Frustrating spins 1/2 on a 13-site fragment of the triangular lattice

All 13 sites have spin s = 1/2. H = Σ J Sᵢ·Sⱼ over 18 bonds:
J = 2 on 1–4, 2–5, 3–4, 5–6, 8–9, 9–12, 10–11, 10–13
J = 1 on 4–7, 5–7, 7–9, 7–10
J = x on 1–3, 2–6, 4–5, 8–12, 9–10, 11–13
As x rises from 0, bound the first point x* at which the ground state's total spin changes.

Bounds are rounded outwards (lower ones down, upper ones up), and the intercepts and slopes of the states' lines are rounded up. Percentages come from the printed bounds.

Write H = A + xB. For x ≤ 0, Lieb–Mattis applies to the sublattices {1,2,3,6,7,8,11,12,13} and {4,5,9,10}, of spins 9×1/2 = 9/2 and 4×1/2 = 2, so S = 5/2. Let E be the lowest energy with S = 5/2, and F that of the other 6 sectors. Certified diagonalization (0.2 s) gives, at x = 0:
S | multiplets | energy ≥ | slope ⟨B⟩ ≤
1/2 | 429 | −8.249 | 0.887
3/2 | 572 | −8.430 | 1.011
5/2 | 429 | −8.607 | 1.136
7/2 | 208 | −5.413 | 1.336
9/2 | 65 | −2.153 | 1.456
11/2 | 12 | 1.219 | 1.501
The one sector left out has energy ≥ 4.999.

Split B into solvable pieces:
  S₁·S₃ ≥ −(1/2)×(1/2 + 1) = −0.75; likewise S₂·S₆, S₈·S₁₂ and S₁₁·S₁₃
  S₄·S₅ ≥ −(1/2)×(1/2 + 1) = −0.75; likewise S₉·S₁₀
So B ≥ −4×0.75 − 2×0.75 = −4.5. By Weyl, F ≥ −8.43 − 4.5x while E's state at x = 0 gives E ≤ −8.606 + 1.136x, so x* ≥ 0.176/5.636 ≥ 0.0312.

E and F are concave, so they lie above their chords and below their states' lines ⟨A⟩ + x⟨B⟩. The spin holds while one of E's lines is under F's chords, and has changed once one of F's lines is under E's chords. A coarse scan first finds the spin changed at x = 1.5, so start there.
x = 1.5: E ≥ −7.074 with line −8.405 + 0.888x, and F ≥ −7.1 (S = 1/2) with line −8.054 + 0.637x.
  −8.606 + 1.136x minus F's chord is −0.176 at 0 and 0.198 at 1.5, so x* ≥ 1.5×0.176/0.374 ≥ 0.70.
  −8.054 + 0.637x minus E's chord is 0.553 at 0 and −0.0245 at 1.5, so x* ≤ 1.5×0.553/0.5775 ≤ 1.44.
x = 1: E ≥ −7.543 with line −8.526 + 0.985x, and F ≥ −7.494 (S = 3/2) with line −8.348 + 0.856x.
  [0, 1] is safe: at worst, at 1, −7.541 < −7.494.
  −8.526 + 0.985x minus F's chord is −0.047 at 1 and 0.0515 at 1.5, so x* ≥ 1 + 0.5×0.047/0.0985 ≥ 1.23.
  −8.054 + 0.637x minus E's chord is 0.126 at 1 and −0.0245 at 1.5, so x* ≤ 1 + 0.5×0.126/0.1505 ≤ 1.42.
x = 1.3: E ≥ −7.256 with line −8.462 + 0.929x, and F ≥ −7.245 (S = 3/2) with line −8.285 + 0.801x.
  [1, 1.3] is safe: at worst, at 1.3, −7.254 < −7.245.
  −8.462 + 0.929x minus F's chord is −0.0093 at 1.3 and 0.0315 at 1.5, so x* ≥ 1.3 + 0.2×0.0093/0.0408 ≥ 1.345.
  −8.054 + 0.637x minus E's chord is 0.0301 at 1.3 and −0.0245 at 1.5, so x* ≤ 1.3 + 0.2×0.0301/0.0546 ≤ 1.411.
x = 1.38: E ≥ −7.182 with line −8.44 + 0.913x, and F ≥ −7.182 (S = 3/2) with line −8.265 + 0.786x.
  −8.462 + 0.929x minus F's chord is −0.0093 at 1.3 and 0.00202 at 1.38, so x* ≥ 1.3 + 0.08×0.0093/0.01132 ≥ 1.365.
  −8.265 + 0.786x minus E's chord is 0.00168 at 1.38 and −0.012 at 1.5, so x* ≤ 1.38 + 0.12×0.00168/0.01368 ≤ 1.395.
x = 1.37: E ≥ −7.1911 with line −8.4435 + 0.9143x, and F ≥ −7.1891 (S = 3/2) with line −8.2682 + 0.7878x.
  [1.3, 1.37] is safe: at worst, at 1.37, −7.1909 < −7.1891.
  −8.4435 + 0.9143x minus F's chord is −0.001809 at 1.37 and 0.000234 at 1.38, so x* ≥ 1.37 + 0.01×0.001809/0.002043 ≥ 1.3788.
  −8.2682 + 0.7878x minus E's chord is 0.000964 at 1.38 and −0.0125 at 1.5, so x* ≤ 1.38 + 0.12×0.000964/0.013464 ≤ 1.3886.
x = 1.3794: E ≥ −7.1825 with line −8.4409 + 0.9124x, and F ≥ −7.1817 (S = 3/2) with line −8.2658 + 0.786x.
  [1.37, 1.3794] is safe: at worst, at 1.3794, −7.1823 < −7.1817.
  −8.4409 + 0.9124x minus F's chord is −0.00063544 at 1.3794 and 0.000212 at 1.38, so x* ≥ 1.3794 + 0.0006×0.00063544/0.00084744 ≥ 1.3798.
  −8.2658 + 0.786x minus E's chord is 0.00088 at 1.38 and −0.0128 at 1.5, so x* ≤ 1.38 + 0.12×0.00088/0.01368 ≤ 1.3878.
x = 1.3799: E ≥ −7.1821 with line −8.4408 + 0.9123x, and F ≥ −7.1813 (S = 3/2) with line −8.2656 + 0.7859x.
  [1.3794, 1.3799] is safe: at worst, at 1.3799, −7.1819 < −7.1813.
  −8.4408 + 0.9123x minus F's chord is −0.00061723 at 1.3799 and 0.000174 at 1.38, so x* ≥ 1.3799 + 0.0001×0.00061723/0.00079123 ≥ 1.3799.

So 1.3799 ≤ x* ≤ 1.3878. The width is 0.57% of the lower end, and Weyl's bound reached 2.3% of that end. To first order in x, S = 3/2 would cross at (−8.43 + 8.607)/(1.136 − 1.011) ≈ 1.42. Classical spins start to cant near 0.500. Further diagonalization finds a ground state with S = 3/2 at x = 1.4; S = 1/2 at x = 1.5, 2, 3, 5 and 10.